Error bounds on the π population of C4 in phenyl isocyanate

Phenyl isocyanate, C₇H₅NO, has the SMILES O=C=Nc1ccccc1, whose order numbers its heavy atoms. It is held planar, with these (y, z) in Å: O1 (−0.43, 4.27), C2 (−0.01, 3.17), N3 (0.56, 2.10), C4 (0.27, 0.73), C5 (−1.05, 0.25), C6 (−1.28, −1.12), C7 (−0.21, −2.03), C8 (1.10, −1.54), C9 (1.34, −0.17). Hydrogens lie on the outer bisectors, with C–H = 1.09 Å. Ĥ is the Coulomb Hamiltonian of 8 of its 10 valence π electrons (54 electrons in all are frozen) in 8 orbitals: π₂² π₃² π₄² π₅² of Hartree–Fock (RHF) in 6-31G, and the 4 virtual π combinations closest to the STO-3G space. Its rounded integrals define a finite-basis problem, not the continuum one. Energies are in mEh, with totals counted from E(RHF) = −397.129 Eh. The Fock levels are π₂ −543 (24% on C4), π₃ −461 (32% on N3), π₄ −356 (28% on C5), π₅ −327 (27% on C7), π₆ 178, π₇ 216 (28% on C6), π₈ 304 (35% on C2) and π₉ 449 (19% on C4). Percentages are uncertified weights of orbitals on atoms and, below, of vectors in excitations i → a of the RHF determinant (only the largest are listed).

ψ is the lowest of 1764 ¹A′ states (in Cs), and A is the π population of C4, the number of electrons in its atomic orbital. Operators are projected on these states. Atomic orbitals are the valence STO-3G functions, projected on all valence π orbitals, inactive ones included, and Löwdin-orthogonalized. Enclose ⟨A⟩ in ψ from the means E, a and standard deviations σ, Δ of Ĥ, A in trial states φ: configuration interaction truncated by excitation rank. A sharp floor under the second level may be used. Bounds are rounded outwards. Widths are taken from the printed bounds; other table entries, intermediate steps and diagnostics use unrounded values.

As an exception, ratios quoted in the text come from the printed numbers. Bounds on sin θ and the margin after ± are rounded up, and the worst-case cos θ down.

The one-electron matrix of A has the rounded eigenvalues 0 (×7), 0.967, and the frozen electrons add 0.065. Filling the unrounded ones from either end with 4 pairs gives A₋ = 0.06 ≤ A ≤ A₊ = 2. Shell by shell, RHF gives 0.0652 (frozen electrons) + 2×0.2425 (π₂) + 2×0.0143 (π₃) + 2×0.0005 (π₄) + 2×0.2208 (π₅) ≈ 1.02. The determinant's Δ² = 2×0.238² (π₂ → π₆) + 2×0.227² (π₅ → π₆) + 2×0.213² (π₂ → π₉) + 2×0.203² (π₅ → π₉) + 2×0.128² (π₂ → π₈) + 2×0.122² (π₅ → π₈) + … ≈ 0.684², and its σ² = 261² is 9.8% π₄² → π₇², 9.4% π₄ π₅ → π₆ π₇ and 6.0% π₂ π₄ → π₇ π₉. The second ¹A′ level (35% π₄ → π₆), rounded down, is β = 143. A verified Cholesky factorization of Ĥ − β plus a rank-one term proves that only ψ lies below it (this step needs the whole matrix, and is not timed below).

Write ψ = φ cos θ + χ sin θ, with χ ⊥ φ. Any admixture of levels above β adds to the spread of φ's energy, so (Temple, Eckart) tan θ ≤ σ/(β − E), which for CISD is 96.17/(143 + 78.9): at worst, sin θ = 0.3977 and cos θ = 0.9175. If B ⪰ 0 has mean b in φ, Cauchy–Schwarz gives ⟨B⟩ ≥ ⟨ψ|B|φ⟩²/b ≥ (b cos θ − Δ sin θ)²/b for a positive bracket (Weinhold). Here a = 1.027 and Δ = 0.6064. For B = A − 0.06 the bracket is 0.967×0.9175 − 0.6064×0.3977 = 0.646, so ⟨A⟩ ≥ 0.06 + 0.646²/0.967 ≈ 0.49. For B = 2 − A the bracket is 0.973×0.9175 − 0.6064×0.3977 = 0.652, so ⟨A⟩ ≤ 2 − 0.652²/0.973 ≈ 1.57. Without Δ, the bound a ± (A₊ − A₋) sin θ = 1.027 ± 0.772 is 1.4 times as wide.

The same steps for each trial state, with the milliseconds taken to find it, give:
φ | dimension | ms | E | σ | a | Δ | sin θ ≤ | lower | upper
RHF | 1 | <0.1 | 0.0 | 261 | 1.022 | 0.684 | 0.877 | A₋ | A₊
CISD | 153 | 2 | −78.9 | 96.2 | 1.027 | 0.606 | 0.398 | 0.49 | 1.57
CISDT | 569 | 20 | −80.0 | 90.3 | 1.028 | 0.605 | 0.376 | 0.52 | 1.54
CISDTQ | 1195 | 190 | −85.4 | 19.1 | 1.028 | 0.593 | 0.0835 | 0.92 | 1.14
CISDTQ5 | 1611 | 420 | −85.4 | 16.9 | 1.028 | 0.593 | 0.0740 | 0.93 | 1.12
CISDTQ56 | 1747 | 520 | −85.5 | 1.61 | 1.028 | 0.592 | 0.00705 | 1.019 | 1.037

The width at CISDTQ56 is 2.9 times 0.00615, the distance from RHF's 1.02157 to the uncertified true 1.02772.

Diagonalization (uncertified) gives E₀ = −85.53 and ⟨A⟩ = 1.0277, and locates the slack. For some of the trial states, the table compares the bound on sin θ that an exact E₀ would allow with the true value, and then shows what the error χ is made of and how much it changes ⟨A⟩:
φ | E − E₀ | Eckart's √((E − E₀)/(β − E₀)) | true sin θ | χ | unsigned cosine of χ and (A − a)φ | linear term, sin 2θ ⟨χ, Aφ⟩ | ⟨A⟩ − a
CISD | 6.6 | 0.17 | 0.076 | 68% quadruples | 0.0078 | 0.00071 | 0.00073
CISDT | 5.5 | 0.16 | 0.067 | 87% quadruples | 0.0018 | 0.00015 | 0.00022
CISDTQ | 0.16 | 0.027 | 0.0084 | 69% 6-fold excitations | 0.0011 | −1.1×10⁻⁵ | −1.1×10⁻⁵
CISDTQ5 | 0.12 | 0.023 | 0.0072 | 96% 6-fold excitations | 0.00020 | −1.7×10⁻⁶ | −5.4×10⁻⁷
CISDTQ56 | 0.00075 | 0.0019 | 0.00047 | 89% 8-fold excitations | 0.00066 | −3.7×10⁻⁷ | −3.7×10⁻⁷

At CISDT, the bound on sin θ is 5.6 times the truth: it allows for an error only 229 above E₀, while the root-mean-square excitation is 1350. For CISDT, (A − a)φ is 92% singles and χ mainly quadruples, and taking the two as parallel overstates the linear term 560-fold.

With CISDTQ56's sin θ ≤ 0.00705, the same quantity at some other places is bounded too:
place | range | RHF | a | Δ | lower | upper
O1 | [0.75, 2] | 1.6535 | 1.6523 | 0.351 | 1.6473 | 1.6573
C2 | [0.75, 2] | 0.8611 | 0.8811 | 0.272 | 0.8772 | 0.8850
N3 | [0.4, 2] | 1.447 | 1.433 | 0.480 | 1.426 | 1.441
C5 | [0, 2] | 1.035 | 1.025 | 0.597 | 1.016 | 1.034
C6 | [0, 2] | 0.984 | 0.989 | 0.599 | 0.980 | 0.998
C7 | [0, 2] | 1.005 | 1.000 | 0.597 | 0.991 | 1.009
C8 | [0, 2] | 0.982 | 0.987 | 0.600 | 0.978 | 0.996

This proves the order C2 < {C8, C6, C7} < {C5, C4} < N3 < O1.